Sums of squares for the gap of a 5-state chain with a matrix-product ground state

On an infinite chain with the states |0⟩, |1⟩, |2⟩, |3⟩, |4⟩, Ω has amplitudes ⋯A(s₁)A(s₂)⋯, where
A(0) = [[0,0,0], [0,0,0], [0,2,0]]
A(1) = [[0,0,0], [0,0,1], [0,0,0]]
A(2) = [[0,0,0], [1,0,0], [0,0,0]]
A(3) = [[0,0,0], [0,2,0], [0,0,0]]
A(4) = [[0,1,0], [0,0,0], [0,0,0]]
In H = Σhᵢ, each h projects 2 adjacent sites on the kernel of their density matrix in Ω. Bound the bulk gap Δ.

All bounds are rounded outwards (lower ones down, upper ones up). The percentage width comes from the printed bounds, as does the percentage after “at least”, which is rounded down.

The entries of A(s₁)A(s₂) give the 2-site states that occur in Ω:
(1,1): |42⟩
(1,2): 2|43⟩
(1,3): |41⟩
(2,1): 2|32⟩
(2,2): 2|10⟩ + |24⟩ + 4|33⟩
(2,3): 2|31⟩
(3,1): 2|02⟩
(3,2): 4|03⟩
(3,3): 2|01⟩
They span 9 of 25 dimensions. Products of length 2 span all 3×3 matrices and 3 sites have exactly 9 zero-energy states. So on any longer stretch those differ only by their end indices, and Ω is the infinite chain's only one. The range of h, split into the parts P that it does not mix, is the orthogonal complement, spanned by these orthogonal vectors (squared norms in brackets):
P₁: φ₁ = |00⟩ (1); φ₂ = |04⟩ (1); φ₃ = |11⟩ (1); φ₄ = |12⟩ (1); φ₅ = |13⟩ (1); φ₆ = |14⟩ (1); φ₇ = |20⟩ (1); φ₈ = |21⟩ (1); φ₉ = |22⟩ (1); φ₁₀ = |23⟩ (1); φ₁₁ = |30⟩ (1); φ₁₂ = |34⟩ (1); φ₁₃ = |40⟩ (1); φ₁₄ = |44⟩ (1)
P₂: φ₁₅ = |10⟩ − 2|24⟩ (5); φ₁₆ = 8|10⟩ + 4|24⟩ − 5|33⟩ (105)

The transfer map E(X) = ΣA(s)XA(s)ᵀ is [[0,1,0], [1,4,1], [0,4,0]] on X₁₁,X₂₂,X₃₃, 0 on X₁₂ (likewise transposed), 0 on X₁₃ (likewise transposed) and 0 on X₂₃ (likewise transposed). From (x + 1)x⁷(x − 5) = 0 its top eigenvalue is λ = 5, with left eigenvector L = diag(1, 5, 1) and right R = diag(1, 5, 4). The next in modulus is −1, so the correlation length is 0.621.

Upper bound. Superpose, with phases zˣ = e^(ikx), the states in which site x has B in place of A, where B(0) = 0, B(1) = e₂₃, B(2) = e₂₁, B(3) = 0, B(4) = 0 in matrix units eᵢⱼ. A term of H feels only the copies with B under it, and each φ with N ≠ 0 contributes:
φ | N = ⟨φ|BA + zAB⟩ | tr(N†LNR)/‖φ‖²
φ₁₆ | 20e₂₂ | 2000/21
The sum 2000/21, over λ²tr(LR) = 750, is the energy per site: 8/63 at k = π. Less their component 1/6 along Ω, copies 0,1,2,3 sites apart overlap by 5/36, −1/36, 1/180, −1/900, and the Fourier sum of all overlaps is the squared norm per site, 5/24. So Δ ≤ 64/105. The single mode Σₓe^(ikx)(Oₓ − ⟨O⟩)Ω with O = |0⟩⟨0| and k = π gives 85/126. Optimizing B on 1, 2, 3 sites (36, 180, 900 parameters, 6 s) gives Δ ≤ 64/105, 0.605090, 0.605090 at k = π.

A short certificate, checked exactly, is M = {h₁,h₂} + ΣᵢΣ_P aᵢ(P) Pᵢ ≥ 0, where h = ΣP:
P | a₁, a₂ | 1 − Σa
P₁ | 1/3, 1/7 | 11/21
P₂ | 5/21, 5/21 | 11/21
The anticommutators have total weight 1 at distance 1, as in H², and farther terms commute and have products ≥ 0. So the translates of M add up to at most H² − (11/21)H, and Δ ≥ 11/21.

Lower bounds. Let εₘ be the least nonzero level of m consecutive terms with open ends. Terms more than 1 apart commute, so their products are ≥ 0, and ‖h‖ ≤ 1. Squaring the block and adding its translates, as Knabe did, then gives Δ ≥ (mεₘ − 1)/(m − 1). Gosset and Mozgunov's weights j(m + 1 − j) on the terms give (25/21)(ε₄ − 1/5) at m = 4. More flexibly, a semidefinite program makes Σᵢⱼhᵢhⱼ/(m − |i − j|) − γΣhᵢ/m + Y⊗1 − 1⊗Y ≥ 0 on the block, where Y acts on the excited states of m − 1 terms, within each class of strings that they connect. Over all translates Y cancels and only distant products are missing, so H² ≥ γH and Δ ≥ γ.
m | largest matrix | εₘ ≥ | Knabe | Gosset–Mozgunov | unknowns in Y | γ | seconds
2 | 5 | 16/21 | 11/21 | 11/21 | 17 | 0.523 | 0.2
3 | 11 | 0.6955 | 0.543 | 0.549 | 138 | 0.6010 | 1
4 | 21 | 0.6652 | 0.5536 | 0.553 | 873 | 0.605089 | 9

What mattered at m = 4. Each version of that inequality is limited by a worst block state (uncertified), whose products at distance 0, 1, … add up to about the best γ, in units of its energy. With Y = 0 it has 15, 35, 35, 15% of its energy on successive terms, whereas Y forces equal shares.
version | % of its energy in the leading parts of h | products by distance | γ
Y = 0 | P₂: 100 | 1.000, −0.451, 0.009, ≈0 | 0.557
no products beyond distance 1 | P₂: 100 | 1.000, −0.438 | 0.562
full | P₂: 100 | 1.000, −0.405, 0.010, ≈0 | 0.605089
The best trial state puts ≈0, 100% of its energy in P₁, P₂.

So 0.605089 ≤ Δ ≤ 0.605090, a width of under 0.001% of the upper bound. The level ε₄ exceeds Δ by at least 9.9%. A ring of 6 sites has gap 0.605090 (uncertified).